Exactly solvable pieces for the spin-1/2 Heisenberg model on the columnar dimer square lattice, J = (1/2, 1, 2/3)

Spins 1/2 sit on the infinite columnar dimer square lattice. Its 2D cell has two sites (A1, A2), and A2(−1,0) is A2 shifted by (−1,0) cells. Each cell's four bonds form three symmetry classes:
class 1, J₁ = 1/2: A1–A2 (making dimers)
class 2, J₂ = 1: A1–A2(−1,0) (making dimers)
class 3, J₃ = 2/3: A1–A1(0,1), A2–A2(0,1) (making chains)
H = Σ J Sᵢ·Sⱼ counts each bond once, with ħ = 1. Bound the ground-state energy per site, e.

Decimal bounds are rounded outwards (lower ones down, upper ones up). Gaps and percentages come from the printed numbers.

Let cₖ be the mean of ⟨S·S⟩ over class k. The classes have 1/2, 1/2 and 1 bonds per site, so e = (1/4)c₁ + (1/2)c₂ + (2/3)c₃. An operator inequality on a small piece, averaged over its symmetry copies, constrains c₁, c₂ and c₃ in any state. Minimizing e under such constraints gives a lower bound. A piece's sites are numbered as listed, and a sum of spins shares its letter with its quantum number.

Single bonds allow −3/4 ≤ c₁, c₂, c₃ ≤ 1/4, so e ≥ −17/16, with the optimum c = (−3/4, −3/4, −3/4).

Stars.
(a) On the two-arm star {A1, A2, A2(−1,0)}, K = S₂+S₃ and T = S₁+K give S₁·K = (1/2)T(T+1) − (1/2)K(K+1) − 3/8, with minimum −1 at (K, T) = (1, 1/2) (next 0 at (0, 1/2), then 1/2 at (1, 3/2)). Its bonds 1–2 (class 1) and 1–3 (class 2) give c₁ + c₂ ≥ −1, which the last optimum's −3/2 violates.
(b) On the three-arm star {A1, A1(0,1), A1(0,−1), A2(−1,0)}, K = S₂+S₃+S₄ and T = S₁+K give S₁·K = (1/2)T(T+1) − (1/2)K(K+1) − 3/8, with minimum −5/4 at (K, T) = (3/2, 1) (next −3/4 at (1/2, 0), then 1/4 at (1/2, 1)). Its bonds 1–4 (class 2) and 1–2, 1–3 (class 3) give c₂ + 2c₃ ≥ −5/4, which the last optimum's −9/4 violates.
(c) The three-arm star {A1, A2, A1(0,1), A2(−1,0)} has the levels of (b). Its bonds 1–2 (class 1), 1–4 (class 2) and 1–3 (class 3) give c₁ + c₂ + c₃ ≥ −5/4, which the last optimum's −9/4 violates.
By (a), (b) and (c), e = (1/12)(c₁ + c₂) + (1/4)(c₂ + 2c₃) + (1/6)(c₁ + c₂ + c₃) ≥ −1/12 − 5/16 − 5/24 = −29/48, now at c = (−1/4, −3/4, −1/4).

Complete multipartite pieces.
(d) On the square {A1, A2(0,1), A2, A1(0,1)} (opposite corners first), K = S₁+S₂, L = S₃+S₄ and T = K+L give K·L = (1/2)T(T+1) − (1/2)L(L+1) − (1/2)K(K+1), with minimum −2 at (K, L, T) = (1, 1, 0) (next −1 at (1, 1, 1)). Its bonds 1–3, 2–4 (class 1) and 1–4, 2–3 (class 3) give 2c₁ + 2c₃ ≥ −2, which the last optimum's −1 satisfies.
They gain nothing, as c = (−1/4, −3/4, −1/4) still satisfies both inequalities kept for these pieces. The other is 2c₂ + 2c₃ ≥ −2, from equal weights on the square {A1, A2(−1,1), A1(0,1), A2(−1,0)} (opposite corners first).

Trial states give upper bounds.
Put A2 down and A1 up, reversing with each step along the second axis. Then 1 of 1, 1 of 1 and 2 of 2 bonds are antiparallel, so c = (−1/4, −1/4, −1/4) and e ≤ −17/48 < −0.3541.
On each antiparallel bond, with i up and j down, now apply exp(−2iθ SˣᵢSʸⱼ), and write s = sin θ, u = cos θ. These gates commute, and a partner of spin S shortens a site's mean spin by u^(2S). Summing 2S over a site's partners gives m = 4. With g = uᵐ⁻¹, a gated bond's ⟨S·S⟩ is multiplied by gᵢgⱼ + s(gᵢ + gⱼ):
  c₁ = −(1/4)u⁶ − (1/2)su³
  c₂ = −(1/4)u⁶ − (1/2)su³
  c₃ = −(1/4)u⁶ − (1/2)su³
At s = 0.27, c ≈ (−0.3197, −0.3197, −0.3197) and e ≤ −0.4529.
Or isolate the bond {A1, A2(−1,0)}, repeated in every cell. Rotation-averaged ground states make all other bonds vanish. So e ≤ (−3/4)/2 = −3/8 = −0.375.

Each row keeps the pieces above it, except in the last column. Gaps run from the exact fractions above to the −0.4529 of the gated state, relative to its magnitude.
pieces added | inequalities kept for these pieces (the strongest for each left side) | e ≥ | gap | e ≥ from these and single bonds
single bonds | 6 | −1.0625 | 135% | −1.0625
stars | 8 | −0.6042 | 33% | −0.6042
complete multipartite pieces | 2 | −0.6042 | 33% | −0.7292
The last column also rests on:
  for complete multipartite pieces, e = (1/12)c₂ + (1/8)(2c₁ + 2c₃) + (5/24)(2c₂ + 2c₃) ≥ −1/16 − 1/4 − 5/12 = −35/48
Of the inequalities kept in all rows together, five aren't printed above, as no bound in the table needs them.

So −0.6042 ≤ e ≤ −0.4529. The gated state leaves slack 0.3606 in (a), 0.2909 in (b) and 0.2909 in (c). Multiplied by 1/12, 1/4 and 1/6, that is 20%, 48% and 32% of the gap of 0.1513. With e ≤ −0.4529, single bonds and the lettered inequalities force c₂ ≤ 0.198; −0.724 ≤ c₃ ≤ −0.023.

Varying J₃ alone also uses:
  2c₃ ≥ −1, from equal weights on the two-arm star {A1, A1(0,1), A1(0,−1)}
  c₁ + c₂ + 2c₃ ≥ −3/2, from equal weights on the four-arm star {A1, A2, A1(0,1), A1(0,−1), A2(−1,0)}
The bound is then a broken line:
J₃ | optimal c | e ≥
0 to 1 | (−1/4, −3/4, −1/4) | −7/16 − (1/4)J₃
1 to 2 | (−1/4, −1/4, −1/2) | −3/16 − (1/2)J₃